A Jastrow factor for the transverse-field Ising model on an infinite decorated chain of four sites per cell

Each site has a spin ½ with Pauli matrices X, Y, Z, and a string is a product of these. H is the sum of h over all shifts of the site numbers by multiples of 4. Enclose the ground-state energy per cell, e₀, for
  (a) h = 2Z₁Z₂ + 2Z₁Z₃ + 3Z₂Z₄ + 2Z₄Z₆ − 2X₁ − 2X₂ − X₃ − X₄
  (b) h = 3Z₁Z₂ + 4Z₁Z₃ + 2Z₂Z₄ + 3Z₄Z₆ − 5X₁ − 5X₂ − 5X₃ − 2X₄
  (c) h = Z₁Z₂ + 2Z₁Z₃ + 3Z₂Z₄ + Z₄Z₆ − 4X₁ − 4X₂ − 2X₃ − X₄

Bounds are rounded outwards (lower ones down, upper ones up). Percentages come from the rounded numbers as printed.

(a) Call a bond broken if its ZZ term is positive, and let ψ be the product of a factor x for each broken bond. No off-diagonal element of H is positive, so the least value of Hψ/ψ is a lower bound (Barta). Flipping a spin multiplies ψ by x for each of its bonds that breaks, and by 1/x for each that heals. Divide the size of each ZZ coupling into shares for its first and second site. Then Hψ/ψ is a sum over sites of a field term, the coefficient of X times those factors, and a bond term, the shares of the broken bonds minus those of the others. Each site can be minimized separately. Take
bond | x | shares of its two sites
1–2 | 2/3 | 3/2, 1/2
1–3 | 1/2 | 5/4, 3/4
2–4 | 3/5 | 2, 1
4–6 | 3/5 | 1/2, 3/2
Each line names a site's bonds, up to shifts, and gives its field term plus its bond term for every pattern, in binary order with 1 for broken (00, 01, 10, 11 for two bonds):
  site 1 (1–2, 1–3), x = (2/3, 1/2), shares (3/2, 5/4): −2/3 − 11/4, −8/3 − 1/4, −3/2 + 1/4, −6 + 11/4; least −41/12
  site 2 (4–6, 1–2, 2–4), x = (3/5, 2/3, 3/5), shares (3/2, 1/2, 2): −12/25 − 4, −4/3, −27/25 − 3, −3 + 1, −4/3 − 1, −100/27 + 3, −3, −25/3 + 4; least −112/25
  site 3 (1–3), x = (1/2), shares (3/4): −1/2 − 3/4, −2 + 3/4; least −5/4
  site 4 (2–4, 4–6), x = (3/5, 3/5), shares (1, 1/2): −9/25 − 3/2, −1 − 1/2, −1 + 1/2, −25/9 + 3/2; least −93/50
So e₀ ≥ −41/12 − 112/25 − 5/4 − 93/50 = −1651/150 ≥ −11.0067.

For an upper bound, take these blocks side by side (unnormalized, with Z = 1 on ↑), repeated every four sites:
  2|↑↑⟩ + 7|↑↓⟩ + |↓↑⟩ + 2|↓↓⟩ on sites 1 and 3, with ⟨X₁⟩ = ⟨X₃⟩ = 16/29, ⟨Z₁⟩ = 24/29, ⟨Z₁Z₃⟩ = −21/29
  |↑↑⟩ + 7|↓↑⟩ + |↓↓⟩ on sites 2 and 4, with ⟨X₂⟩ = ⟨X₄⟩ = 14/51, ⟨Z₂⟩ = −49/51, ⟨Z₄⟩ = 49/51, ⟨Z₂Z₄⟩ = −47/51
A term's mean is the product of its parts' means in the blocks. This gives ⟨h⟩ = 2·(24/29)·(−49/51) + 2·(−21/29) + 3·(−47/51) + 2·(49/51)·(−49/51) − 2·(16/29) − 2·(14/51) − 16/29 − 14/51 ≤ −10.1281.

Hence −11.0067 ≤ e₀ ≤ −10.1281, a gap of 8.7% of the trial energy's depth below the spectrum's mean (at 0). A ring of 12 sites gives −10.184 (uncertified).

(b) Take
bond | x | shares of its two sites
1–2 | 3/4 | 2, 1
1–3 | 2/3 | 7/4, 9/4
2–4 | 4/5 | 3/2, 1/2
4–6 | 3/4 | 3/4, 9/4
The site terms are
  site 1 (1–2, 1–3), x = (3/4, 2/3), shares (2, 7/4): −5/2 − 15/4, −45/8 − 1/4, −40/9 + 1/4, −10 + 15/4; least −25/4
  site 2 (4–6, 1–2, 2–4), x = (3/4, 3/4, 4/5), shares (9/4, 1, 3/2): −9/4 − 19/4, −225/64 − 7/4, −4 − 11/4, −25/4 + 1/4, −4 − 1/4, −25/4 + 11/4, −64/9 + 7/4, −100/9 + 19/4; least −7
  site 3 (1–3), x = (2/3), shares (9/4): −10/3 − 9/4, −15/2 + 9/4; least −67/12
  site 4 (2–4, 4–6), x = (4/5, 3/4), shares (1/2, 3/4): −6/5 − 5/4, −32/15 + 1/4, −15/8 − 1/4, −10/3 + 5/4; least −49/20
So e₀ ≥ −25/4 − 7 − 67/12 − 49/20 = −1277/60 ≥ −21.2834.

For an upper bound, take these blocks side by side, repeated every four sites:
  3|↑↑⟩ + 4|↑↓⟩ + 7|↓↑⟩ + 4|↓↓⟩ on sites 1 and 3, with ⟨X₁⟩ = 37/45, ⟨Z₁⟩ = ⟨Z₁Z₃⟩ = −4/9, ⟨X₃⟩ = 8/9
  |↑↑⟩ + |↑↓⟩ + 5|↓↑⟩ + 2|↓↓⟩ on sites 4 and 6, with ⟨X₄⟩ = 14/31, ⟨Z₄⟩ = −27/31, ⟨X₆⟩ = 22/31, ⟨Z₆⟩ = 21/31, ⟨Z₄Z₆⟩ = −21/31
This gives ⟨h⟩ = 3·(−4/9)·(21/31) + 4·(−4/9) + 2·(21/31)·(−27/31) + 3·(−21/31) − 5·(37/45) − 5·(22/31) − 5·(8/9) − 2·(14/31) ≤ −18.9004.

Hence −21.2834 ≤ e₀ ≤ −18.9004, a gap of 13% of the trial energy's depth below the spectrum's mean (at 0). A ring of 12 sites gives −19.364.

(c) Take
bond | x | shares of its two sites
1–2 | 7/8 | 3/4, 1/4
1–3 | 2/3 | 5/4, 3/4
2–4 | 3/5 | 9/4, 3/4
4–6 | 7/8 | 0, 1
The site terms are
  site 1 (1–2, 1–3), x = (7/8, 2/3), shares (3/4, 5/4): −7/3 − 2, −21/4 + 1/2, −64/21 − 1/2, −48/7 + 2; least −34/7
  site 2 (4–6, 1–2, 2–4), x = (7/8, 7/8, 3/5), shares (1, 1/4, 9/4): −147/80 − 7/2, −245/48 + 1, −12/5 − 3, −20/3 + 3/2, −12/5 − 3/2, −20/3 + 3, −768/245 − 1, −1280/147 + 7/2; least −27/5
  site 3 (1–3), x = (2/3), shares (3/4): −4/3 − 3/4, −3 + 3/4; least −9/4
  site 4 (2–4, 4–6), x = (3/5, 7/8), shares (3/4, 0): −21/40 − 3/4, −24/35 − 3/4, −35/24 + 3/4, −40/21 + 3/4; least −201/140
So e₀ ≥ −34/7 − 27/5 − 9/4 − 201/140 = −488/35 ≥ −13.9429.

For an upper bound, take these blocks side by side, repeated every four sites:
  4|↑↑⟩ + 6|↑↓⟩ + 5|↓↑⟩ + 4|↓↓⟩ on sites 1 and 3, with ⟨X₁⟩ = ⟨X₃⟩ = 88/93, ⟨Z₁⟩ = 11/93, ⟨Z₁Z₃⟩ = −29/93
  2|↑↑⟩ + |↑↓⟩ + 5|↓↑⟩ + |↓↓⟩ on sites 2 and 4, with ⟨X₂⟩ = 22/31, ⟨Z₂⟩ = ⟨Z₂Z₄⟩ = −21/31, ⟨X₄⟩ = 14/31, ⟨Z₄⟩ = 27/31
This gives ⟨h⟩ = (11/93)·(−21/31) + 2·(−29/93) + 3·(−21/31) + (27/31)·(−21/31) − 4·(88/93) − 4·(22/31) − 2·(88/93) − 14/31 ≤ −12.2937.

Hence −13.9429 ≤ e₀ ≤ −12.2937, a gap of 13% of the trial energy's depth below the spectrum's mean (at 0). A ring of 12 sites gives −12.449.